The saturation field of the extended Hubbard model of poly(m-phenylene)

An infinite chain of C6H4 units is modelled by one π orbital on each of the sites A, B, C, D, E, F (carbon). Each cell's bonds, with the far end's cell offset in brackets, are of four types:
  α: A–B, B–C, with t = 2.4
  β: A–F, C–D, with t = 2.4
  γ: D–E, E–F, with t = 2.4
  δ: C–A(1), with t = 2.2
Coordination numbers are 3 for A and C, and 2 for B, D, E and F.

  H = Σ_bonds [−t T_ij + V q_i q_j] + Σ_sites (U/2) q_i²,

with T_ij = Σ_σ (c†_iσ c_jσ + h.c.) and q_i = n_i − 1. Here V = 1 and U = 5. Energies are in eV. There is n = 1 electron per site. A field adds −ω times the total Sᶻ. What is the least ω = ω_c at which the state with all spins up is a ground state?

Bounds are rounded outwards (lower ones down, upper ones up), and Lanczos's values of Δ up; a tiny safety margin can shift even round values. Percentages come from the printed bounds.

A lower bound on ω_c. The polarized state cannot hop, and is an eigenstate of H with energy 0 per site. If one flipped spin changes H by Δ, a dilute gas of them wins for ω < −Δ. Apply 3 S⁻_A − 2 S⁻_B + 3 S⁻_C − S⁻_D + S⁻_E − S⁻_F, summed over the cells R with phase exp(ikR) at k = π. Lanczos's recursion from this state has the diagonal elements 0, 4, ≈4.9461, ≈5.0798, ≈4.8629 and squared couplings 55.4112, ≈34.932, ≈41.850, ≈24.466. Numbers marked ≈ are rounded from exact fractions, which the later steps use. Two vectors give Δ = 2 − √(4 + 55.4112) ≤ −5.7078, and further ones −6.9330, −7.3892 and −7.4995.
A larger basis has every configuration, up to translation, that H reaches in a few steps from a flip within one site. With 156 of them, the lowest Δ is about −6.702 at k = 0, −6.944 at π/6, −7.163 at π/3, −7.340 at π/2, −7.469 at 2π/3, −7.548 at 5π/6 and −7.575 at π. At k = π the proved bounds are:
steps | configurations | ω_c is at least
1 | 20 | 5.7366
2 | 40 | 6.9395
3 | 62 | 7.4095
4 | 84 | 7.5136
6 | 132 | 7.5691
9 | 204 | 7.5772
12 | 276 | 7.5775
The flip can also fall apart. A hole at k = π changes H by at most −3.2452, and a distant down electron at k = 0 by at most −3.2452, so ω_c ≥ 6.4904, which is no better.

An upper bound. Spread the terms of one cell of H − ωSᶻ over equivalent places in a cluster operator h, or in several (I, II, …). The whole is then a positive sum of symmetric copies of these, so if all spins up is lowest in each, it is an exact ground state. The table has the least ω for which this was proved, with each type of term's total shared equally and with the shares optimized. In equal sharing, each of several clusters counts once for every symmetric copy that it has per cell. The equivalent sites are A ~ C and D ~ F. Sites are named by position, so B1 is site B of cell 1.
row | sites | bonds | equal weights | optimized | excess over 7.5775 | seconds
(a) | A0 F0; D0 E0; A0 B0; C0 A1 | 1β; 1γ; 1α; 1δ | 12.238 | 10.005 | 32% | 0.4
(b) | A0 B0 F0; D0 E0 F0; C0 D0 A1 | 1α 1β; 2γ; 1β 1δ | 12.076 | 9.386 | 24% | 0.5
(c) | A0 E0 F0; B0 C0 A1 | 1β 1γ; 1α 1δ | 11.822 | 9.058 | 20% | 0.3
(d) | A0 B0 E0 F0; B0 C0 D0 A1 | 1α 1β 1γ; 1α 1β 1δ | 9.924 | 8.630 | 14% | 0.8
(e) | B0 C0 D0 A1; A0 D0 E0 F0 | 1α 1β 1δ; 1β 2γ | 13.323 | 8.611 | 14% | 0.6
(f) | B0 C0 D0 E0 A1 | 1α 1β 1γ 1δ | 10.876 | 8.517 | 12% | 0.3
(g) | B0 C0 D0 E0 F0 A1 | 1α 1β 2γ 1δ | 12.491 | 8.427 | 11% | 1
(h) | A0 B0 C0 D0 E0 F0 A1 | 2α 2β 2γ 1δ | 9.095 | 8.100 | 6.9% | 7

Row (a), with sites numbered from 1 as listed, has bonds β 12 in I, γ 12 in II, α 12 in III and δ 12 in IV. At ω = 10.01, take
  h on I = −4.8 T_12 − 1.384 q_1² + 6.295 q_2² + 2 q_1 q_2 − 6.851 Sᶻ_1 − 10.007 Sᶻ_2.
  h on II = −4.8 T_12 − 1.295 q_1² + 2.5 q_2² + 2 q_1 q_2 − 10.013 Sᶻ_1 − 10.01 Sᶻ_2.
  h on III = −4.8 T_12 + 2.38 q_1² + 2.5 q_2² + 2 q_1 q_2 − 6.871 Sᶻ_1 − 10.01 Sᶻ_2.
  h on IV = −2.2 T_12 + 4.004(q_1² + q_2²)/2 + q_1 q_2 − 6.298(Sᶻ_1 + Sᶻ_2)/2.
All spins up has −8.429, −10.0115, −8.4405 and −3.149. With Sᶻ lower by ½, 1, 3/2, … the lowest levels exceed that by about 0.002, 0.004, 9.41, 16.86 on I; 0.45, 0.006, 10.46, 20.02 on II; 1.79, 0.004, 10.25, 16.88 on III; 1.38, 0.002, 4.53, 6.30 on IV. So ω_c ≤ 10.01. The table's 10.005 has a separate certificate, not shown, with less rounded coefficients.

Row (b) has bonds α 12, β 13 in I, γ 12 23 in II and β 12, δ 13 in III. At ω = 9.39, take
  h on I = −4.8 T_12 − 2.085 T_13 + 1.91 q_1² + 2.5 q_2² + 0.64 q_3² + 2 q_1 q_2 − 1.633 q_1 q_3 − 9.464 Sᶻ_1 − 9.39 Sᶻ_2 − 4.448 Sᶻ_3.
  h on II = −4.8(T_12 + T_23)/2 − 0.397(q_1² + q_3²)/2 + 2.5 q_2² + 2(q_1 q_2 + q_2 q_3)/2 − 8.542(Sᶻ_1 + Sᶻ_3)/2 − 9.39 Sᶻ_2.
  h on III = −2.715 T_12 − 2.2 T_13 + 4.038 q_1² − 0.948 q_3² + 4.757 q_2² + 3.633 q_1 q_2 + q_1 q_3 − 5.795 Sᶻ_1 − 3.521 Sᶻ_3 − 5.79 Sᶻ_2.
All spins up has −11.651, −8.966 and −7.553. The levels exceed that by about 0.85, 0.003, 2.91, 4.96, 15.59, 23.30 on I; 0.27, 0.003, 2.03, 4.36, 12.27, 17.93 on II; 0.002, 0.003, 2.32, 4.69, 11.14, 15.11 on III. So ω_c ≤ 9.39. The table's 9.386 has a separate certificate.

Row (f) has bonds α 12, β 23, γ 34, δ 25. At ω = 8.52, take
  h = −4.8 T_12 − 4.8 T_23 − 4.8 T_34 − 2.2 T_25 + 5.452 q_2² − 0.452 q_5² + 2.5 q_1² + 5 q_3² + 2.5 q_4² + 2 q_1 q_2 + 2 q_2 q_3 + 2 q_3 q_4 + q_2 q_5 − 13.719 Sᶻ_2 − 3.321 Sᶻ_5 − 8.52 Sᶻ_1 − 17.04 Sᶻ_3 − 8.52 Sᶻ_4.
All spins up has −25.56. The levels exceed that by about 0.39, 0.004, 1.95, 3.81, 6.59, 8.92, 18.68, 25.36, 40.81, 51.12. So ω_c ≤ 8.52. The table's 8.517 has a separate certificate.

Row (g) has bonds α 12, β 23, γ 34 45, δ 26. At ω = 8.43, take
  h = −4.8 T_12 − 4.8 T_23 − 2.906 T_34 − 1.894 T_45 − 2.2 T_26 + 4.807 q_2² + 0.193 q_6² + 2.5 q_1² + 5.365 q_3² − 0.365 q_5² + 2.5 q_4² + 2 q_1 q_2 + 2 q_2 q_3 + 3.027 q_3 q_4 − 1.027 q_4 q_5 + q_2 q_6 − 13.705 Sᶻ_2 − 3.155 Sᶻ_6 − 8.43 Sᶻ_1 − 14.875 Sᶻ_3 − 1.985 Sᶻ_5 − 8.43 Sᶻ_4.
All spins up has −25.29. The levels exceed that by about 0.002, 0.003, 0.09, 0.80, 3.20, 5.03, 9.55, 12.44, 21.10, 26.74, 41.19, 50.58. So ω_c ≤ 8.43. The table's 8.427 has a separate certificate.

Row (h) is best, and equal weights reach only 9.095. Result: 7.5775 ≤ ω_c ≤ 8.1 eV. So no larger complex can lie more than 0.5225 per flip below the best of the trial states. The upper bound comes from row (h), by a separate certificate that is not shown.